Torsional levels of vinyl mercaptan

Let φ be the C–C–S–H dihedral angle of vinyl mercaptan (SMILES C=CS). In cm⁻¹, on 2π-periodic functions,

H = −(d/dφ)F(d/dφ) + V, F = 11.3 + 0.4 cos φ,
V = 490 + 107 cos φ − 415 cos 2φ − 184 cos 3φ + 13 cos 4φ − 11 cos 5φ.

V was fitted to MP2/def2-TZVPP energies along a relaxed scan (rms error 0.7 cm⁻¹), and F to the inverse reduced moment of inertia; the rounded numbers define H. Let E₀ < E₁ < … be the levels whose states are even in φ. Bound the ground level E₀ and the spacings above it, and find what they prove about the shape of vinyl mercaptan. All claims are about this model, not about experiment.

Bounds, including derived ones, the tabulated min U and any figure marked "at least", are rounded outwards (lower ones down, upper ones up). Percentages come from the printed numbers.

Between 0° and 180°, V peaks at 75° (1003.2) and 180° (176.0). The well at 0° has V = 0.00 and V″ = 3276.0, so its harmonic quantum is √(2·11.700·3276.0) = 276.87 and its harmonic ground level 138.44. The well at 159° has V = 163.74 and V″ = 651.05, so its harmonic quantum is √(2·10.927·651.05) = 119.28 and its harmonic ground level 223.38.

For any S(φ), Barta's inequality with exp S gives E₀ ≥ min U, where U = V − (FS′)′ − FS′². A cosine series S makes U a polynomial in cos φ, whose minimum is checked by Sturm's theorem.

S = 4.9 cos φ gives U ≈ 354.3 + 160.0 cos φ − 277.4 cos 2φ − 181.6 cos 3φ + 13.0 cos 4φ − 11.0 cos 5φ, with the minima 57.3 at 0° and 59.6 at 147°.

S = 6.25 cos φ + 1.26 cos 2φ gives a U with the minima 131.816 at 11° and 131.848 at 152°.

S = 6.6856 cos φ + 1.33605 cos 2φ − 0.07777 cos 3φ gives a U with the minima 132.5595 at 0°, 132.5606 at 21° and 132.5597 at 150°.

cosines in S | best min U found | distance to the upper bound 132.619555, relative to the zero-point energy 133 | time
1 | 57.3 | 57% | 70 ms
2 | 131.81 | 0.61% | 100 ms
3 | 132.559 | 0.046% | 200 ms
4 | 132.6173 | 0.0017% | 300 ms
6 | 132.61939 | 0.00012% | 900 ms

Excited levels need another argument. Keep cos mφ for m ≤ M. Within the omitted waves H ≥ 10.9m², and only the first 5 of them couple back, so a finite matrix bounds every level from below. That floor passes E₁ only from m ≈ √(199.1/10.9) = 4.3. The upper ends are Ritz values, and the results after this table use M = 20.

M | E₀ | E₁ | time
4 | [64, 164] | [198.2, 199.6] | 6 ms
8 | [132.27, 133.10] | [199.0606, 199.0691] | 8 ms
12 | [132.6191, 132.6207] | [199.064669, 199.064681] | 10 ms
16 | [132.619554, 132.619556] | [199.064672, 199.064673] | 10 ms
20 | [132.619554, 132.619555] | [199.064672, 199.064673] | 20 ms

In this table Barta's bound with 4 cosines is passed at M = 12. The lowest harmonic level, 138.44, is too high by at least 5.8.

With E₁ in [199.064672, 199.064673], the spacing E₁ − E₀ is 66.445 to 66.446. The same truncation works in the other sector, where the bounds are subtracted before rounding. Among sin mφ, the lowest level is 146.09 to 146.10 above E₀. E₀ is about 43.4 below the lowest peak, at 180°.

Which levels belong to the well at 159°? A Ritz vector's residual, over the certified distance to the neighbouring levels, bounds the error in any probability (Davis–Kahan), here by 2×10⁻⁵. The weights from 75° to 180°, with its symmetric images, are:

level | energy | weight
E₀ | [132.619554, 132.619555] | ≤ 0.001
E₁ | [199.064672, 199.064673] | ≥ 0.999

So E₁ is the first of these levels to lie mostly in that range, and it is below the well's rim, 1003.2. That conformer of vinyl mercaptan is 66.445 to 66.446 cm⁻¹ above the ground level. Against the well at 0°, the minima alone would say 163.74, and the harmonic levels 84.94.

Gaps and ratios use the printed bounds unless stated. Intermediate decimals and uncertified values are each rounded from full precision, but the harmonic levels and the differences between wells use the printed ones.